Euler–Rayleigh sums for a finite-range well in three dimensions

A particle in three dimensions has H = p² − λv, with ħ = 1, v = (1 − r²)² for r < 1 and v = 0 beyond. Enclose the coupling λ₁ above which it has a negative level. Also bound the next such coupling λ₂ with the same symmetry.

Bounds are rounded outwards (lower ones down, upper ones up). Gaps and percentages come from the rounded numbers as printed.

The lowest state f is radial. Here ∇²f = f″ + 2f′/r, with weight r². At zero energy f ∝ 1/r outside, so f′(1) = −f(1). The regular solution of −∇²f = λvf is Σ(−λ)ᵏfₖ, with f₀ = 1, and each rⁿ in vfₖ puts rⁿ⁺²/((n + 2)(n + 3)) into fₖ₊₁. With cₖ = fₖ(1) + fₖ′(1), Σ(−λ)ᵏcₖ is entire of order ½ and equals Π(1 − λ/λⱼ). Newton's identities give sₖ = Σλⱼ⁻ᵏ, and sₖ^(−1/k) < λ₁ < sₖ₋₁/sₖ.

Order 1:
  f₁ = r²/6 − r⁴/10 + r⁶/42
  c₁ = 1/2 − 1/2 + 1/6 = 1/6
  s₁ = c₁ = 1/6
so λ₁ ≥ 6.

Order 2:
  f₂ = r⁴/120 − 13r⁶/1260 + 41r⁸/7560 − 31r¹⁰/23100 + r¹²/6552
  c₂ = 1/24 − 13/180 + 41/840 − 31/2100 + 1/504 = 23/4200
  s₂ = c₁s₁ − 2c₂ = 1/36 − 23/2100 = 53/3150
so λ₁ ≥ 7.709 and λ₁ ≤ 9.906.

Order 3:
  f₃ = r⁶/5040 − 17r⁸/45360 + 13r¹⁰/41580 − 4679r¹²/32432400 + 5581r¹⁴/141891750 − 53r¹⁶/8751600 + r¹⁸/2240784
  c₃ = 1/720 − 17/5040 + 13/3780 − 4679/2494800 + 5581/9459450 − 53/514800 + 1/117936 = 631/8408400
  s₃ = c₁s₂ − c₂s₁ + 3c₃ = 53/18900 − 23/25200 + 631/2802800 = 8009/3783780
so λ₁ ≥ 7.7884 and λ₁ ≤ 7.9491.

So 7.7884 ≤ λ₁ ≤ 7.9491, a gap of 2.1% of λ₁ itself. Numerically (uncertified) λ₁ ≈ 7.79536. On the same scale the lower bounds 6.0000, 7.7090 and 7.7884 miss it by 23%, 1.1% and 0.089%, and the upper bounds 9.9060 and 7.9491 by 27% and 2.0%.

Removing the first term from s₂, which works best, gives λ₂ ≥ (53/3150 − 1/7.9491²)^(−1/2) ≥ 31.6, against about 57.3 (uncertified).